Ground-state bootstrap of coupled anharmonic modes

On the whole of ℝ², with ħ = 1, H = ½(p_x² + p_y²) + V and
  V = x⁴ + 0.5y² + y⁴ + 0.5xy² − 0.5y³.
Bound the ground energy E₀ on both sides.

Bounds, including derived ones, are rounded outwards (lower ones down, upper ones up). Widths, growth factors and percentages come from the printed numbers, and keep two significant digits.

The partial derivatives of V are
  V_x = 4x³ + 0.5y²
  V_y = 4y³ + xy − 1.5y² + y
Stationarity, ⟨[H, O]⟩ = 0, gives
  O = xp_x: ⟨p_x²⟩ = 4⟨x⁴⟩ + 0.5⟨xy²⟩
  O = yp_y: ⟨p_y²⟩ = 4⟨y⁴⟩ + ⟨xy²⟩ − 1.5⟨y³⟩ + ⟨y²⟩
  O = p_x: 4⟨x³⟩ + 0.5⟨y²⟩ = 0
  O = p_y: 4⟨y³⟩ + ⟨xy⟩ − 1.5⟨y²⟩ + ⟨y⟩ = 0
So E₀ = ⟨ε⟩, with ε = 3x⁴ + 3y⁴ + 1.25xy² − 1.25y³ + y².

Every state has ⟨O†O⟩ ≥ 0, and the ground state also has ⟨O†[H, O]⟩ ≥ 0, as O cannot lower its energy. For O = ∂_x + W, with a polynomial W, these are ⟨P⟩ ≥ 0 and ⟨N⟩ ≥ 0, where
  P = xV_x + W² − W_x, N = ½V_xx − 2WV_x + 0.5|∇W|², and likewise in the other variables.

From below:
  O = ∂_x + 1.3x − 0.1x² + 0.4y²: P₁ = 4.01x⁴ − 0.08x²y² + 0.16y⁴ − 0.26x³ + 1.54xy² + 1.69x² + 0.2x − 1.3
  O = ∂_y − 0.1 + 1.5y − 0.1y²: P₂ = 4.01y⁴ + xy² − 1.8y³ + 3.27y² − 0.1y − 1.49
  ε − 0.5P₁ − 0.5P₂ = 0.995x⁴ + 0.04x²y² + 0.915y⁴ + 0.13x³ − 0.02xy² − 0.35y³ − 0.845x² − 0.635y² − 0.1x + 0.05y + 1.395
This equals 1 + vᵀGv, where the positive pivots of G's Gaussian elimination show that it is a sum of squares:
  v = (y², x², y, x, 1), G = [0.915, 0.02, −0.175, −0.01, −0.37; 0.02, 0.995, 0, 0.065, −0.45; −0.175, 0, 0.105, 0, 0.025; −0.01, 0.065, 0, 0.055, −0.05; −0.37, −0.45, 0.025, −0.05, 0.395], pivots ≈ 0.92, 0.99, 0.072, 0.051, 0.0081
Hence E₀ ≥ 1.

From above:
  O = ∂_x + 2.7x: N₃ = −21.6x⁴ − 2.7xy² + 6x² + 3.645
  O = ∂_y + 2.6y: N₄ = −20.8y⁴ − 5.2xy² + 7.8y³ + 0.8y² + 0.5x − 1.5y + 3.88
  −ε − 0.18N₃ − 0.2N₄ − 0.01V_x − 0.05V_y = 0.888x⁴ + 1.16y⁴ − 0.04x³ + 0.276xy² − 0.51y³ − 1.08x² − 0.05xy − 1.09y² − 0.1x + 0.25y − 1.4321
This equals −2.1 + vᵀGv:
  v = (y², x², y, x, 1), G = [1.16, 0, −0.255, 0.138, −0.58; 0, 0.888, 0, −0.02, −0.56; −0.255, 0, 0.07, −0.025, 0.125; 0.138, −0.02, −0.025, 0.04, −0.05; −0.58, −0.56, 0.125, −0.05, 0.6679], pivots ≈ 1.2, 0.89, 0.014, 0.021, 0.022
Hence E₀ ≤ 2.1.

Give weight 1 to x and y and weight 2 to each momentum. Both conditions, for all O up to a total weight, and stationarity, for products of two such O, form a semidefinite program in the moments. Its least and greatest ⟨H⟩ bound E₀, and its duals are checked exactly. The width between the bounds is relative to the zero-point energy, E₀ − min V ≈ 1.45.

constraints | free moments | lower | upper | width | seconds
⟨V⟩ with position moments only | 14 | −0.0001 | none | — | 0.02
weight 2, without ⟨O†[H, O]⟩ ≥ 0 | 11 | 1.09 | none | — | 0.03
weight 2 (8 operators) | 17 | 1.09 | 2.05 | 0.66 | 0.03
weight 3 (16 operators) | 35 | 1.4445 | 1.488 | 0.030 | 0.1
weight 4 (30 operators) | 52 | 1.448106 | 1.44879 | 4.7×10⁻⁴ | 0.5
weight 5 (50 operators) | 85 | 1.44812243 | 1.44812333 | 6.2×10⁻⁷ | 3
weight 6 (80 operators) | 115 | 1.44812246 | 1.44812247 | 6.9×10⁻⁹ | 12

Trial states give E₀ ≤ 1.4498 (Hartree product) and E₀ ≤ 1.44812247 (44 oscillator states a variable). The bootstrap's upper bound passes the first at weight 4.

With constraints left out at weight 4, each bound's distance from the opposite end of the best interval, [1.44812246, 1.44812247], grows by the factor in brackets:

restriction | lower | upper
no product of two momenta | 1.44799 (×8.0) | 1.44884 (×1.1)
no O above weight 2 mixes variables | 1.448083 (×2.4) | 1.4501 (×3.0)
⟨O†O⟩ only without momenta | 1.22 (×14000) | 1.545 (×150)
⟨O†[H, O]⟩ ≥ 0 only to weight 3, stationarity kept | 1.4447 (×210) | 1.488 (×60)
⟨O†O⟩ only to weight 3 | 1.4449 (×200) | 1.461 (×19)

The same constraints bound other means. The further columns are uncertified.

mean of | certified at weight 4 | a loose optimum at weight 2, without ⟨O†[H, O]⟩ ≥ 0 | Hartree product state
x | [−0.04563, −0.04502] | −0.037 | −0.045
y | [0.09690, 0.09720] | 0.11 | 0.096
x² | [0.28856, 0.28944] | 0.40 | 0.29
y² | [0.27305, 0.27354] | 0.35 | 0.27
xy | [−0.00886, −0.00853] | −0.014 | −0.0043
x⁴ | [0.22543, 0.22562] | 0.16 | 0.22
p_x² | [0.89227, 0.89289] | 0.63 | 0.89

The covariance of x and y is in [−0.00450, −0.00409], so they are anticorrelated. The variance of x is at least 0.286, so the dipole sum rule makes its polarizability at least 4 × 0.286² ≥ 0.327. A Gaussian with variances 0.27 and 0.26, centred at (−0.04, 0.1), gives E₀ ≤ 1.4737, above the best upper bound by 1.8% of the zero-point energy.